The Neumann gap of a polyomino of 15 squares

· A · · · ·
· B C · · ·
D E F · · ·
G H I J K L
M N · · · ·
· O · · · ·

With ∂ψ/∂n = 0 on the boundary of these 15 unit squares, the continuum −∇² has λ₁ = 0. Bound λ₂. Does the Payne–Weinberger bound for convex regions survive?

Bounds are rounded outwards (lower ones down, upper ones up). Widths and ratios come from the printed bounds.

Let m be the mean of ψ on a square. Over adjacent pairs, Σ(m − m′)² ≤ ∫|∇ψ|², and the variance within the squares is at most ∫|∇ψ|²/π². Adding the variances between and within them gives 1/λ₂ ≤ 1/a + 1/π², where a is the gap of the squares' graph Laplacian.

Dropping CF, DG, FI and MN leaves a tree. Join every pair of squares by its path. By Cauchy–Schwarz, 15/a is at most the largest total length of the paths through one link.

link | smaller side | sizes | each side's summed distances to it | total length
EH | ABCDEF | 6, 9 | 7, 16 | 6×9 + 9×7 + 6×16 = 213
HI | IJKL | 4, 11 | 6, 19 | 4×11 + 11×6 + 4×19 = 186
IJ | JKL | 3, 12 | 3, 30 | 3×12 + 12×3 + 3×30 = 162
BE | ABC | 3, 12 | 2, 27 | 3×12 + 12×2 + 3×27 = 141
JK | KL | 2, 13 | 1, 42 | 2×13 + 13×1 + 2×42 = 123
GH | GM | 2, 13 | 1, 26 | 2×13 + 13×1 + 2×26 = 91
HN | NO | 2, 13 | 1, 26 | 2×13 + 13×1 + 2×26 = 91
KL | L | 1, 14 | 0, 55 | 14 + 55 = 69
AB | A | 1, 14 | 0, 40 | 14 + 40 = 54
BC | C | 1, 14 | 0, 40 | 14 + 40 = 54
GM | M | 1, 14 | 0, 39 | 14 + 39 = 53
NO | O | 1, 14 | 0, 39 | 14 + 39 = 53
DE | D | 1, 14 | 0, 31 | 14 + 31 = 45
EF | F | 1, 14 | 0, 31 | 14 + 31 = 45

So a ≥ 5/71 and λ₂ ≥ 0.0699. The full Laplacian has the diagonal (1, 3, 2, 2, 4, 3, 3, 4, 3, 2, 2, 1, 2, 3, 1). With 0.176 taken off it, the pivots are 0.824, 1.61, 1.20, 1.82, 2.33, 1.01, 2.02, 1.92, −0.114, 10.6, 1.73, 0.246, 1.20, 1.25, 0.022. Only I's is negative, so a > 0.176 and λ₂ ≥ 0.172. From above, try a bilinear ψ with these corner values:

 · −5 −5  ·  ·  ·  ·
 · −5 −4 −4  ·  ·  ·
−5 −4 −3 −3  ·  ·  ·
−5 −4 −2  3 13 20 22
−6 −5 −3  5 13 20 22
−6 −6 −6  ·  ·  ·  ·
 · −7 −7  ·  ·  ·  ·

Summed from A to O, ∫|∇ψ|² = (4 + 12 + 6 + 6 + 16 + 136 + 12 + 30 + 264 + 496 + 294 + 24 + 4 + 34 + 6)/6 = 224, ∫ψ² = (814 + 582 + 444 + 732 + 388 + 118 + 906 + 456 + 150 + 2848 + 9948 + 15888 + 1192 + 916 + 1524)/36 = 6151/6 and ∫ψ = −1/4. Without its mean, ψ gives λ₂ ≤ 0.219. On triangles of diameter h, Crouzeix–Raviart elements with Liu's correction, and conforming linear ones, give these lower and upper bounds:

h | edges | lower | upper | width/upper | time
1 | 102 | 0.186 | 0.218 | 15% | 7 ms
1/2 | 384 | 0.195 | 0.208 | 6.3% | 10 ms
1/4 | 1488 | 0.1989 | 0.2037 | 2.4% | 30 ms
1/8 | 5856 | 0.2003 | 0.2023 | 0.99% | 0.2 s (also bounding λ₃ to λ₆)

The farthest corners are 5 apart across and 4 in height. For a convex region, Payne and Weinberger would give λ₂ ≥ π²/41 ≥ 0.240. Here that is false: it is 1.19 times the upper bound 0.2023, and the bilinear trial state already refutes it.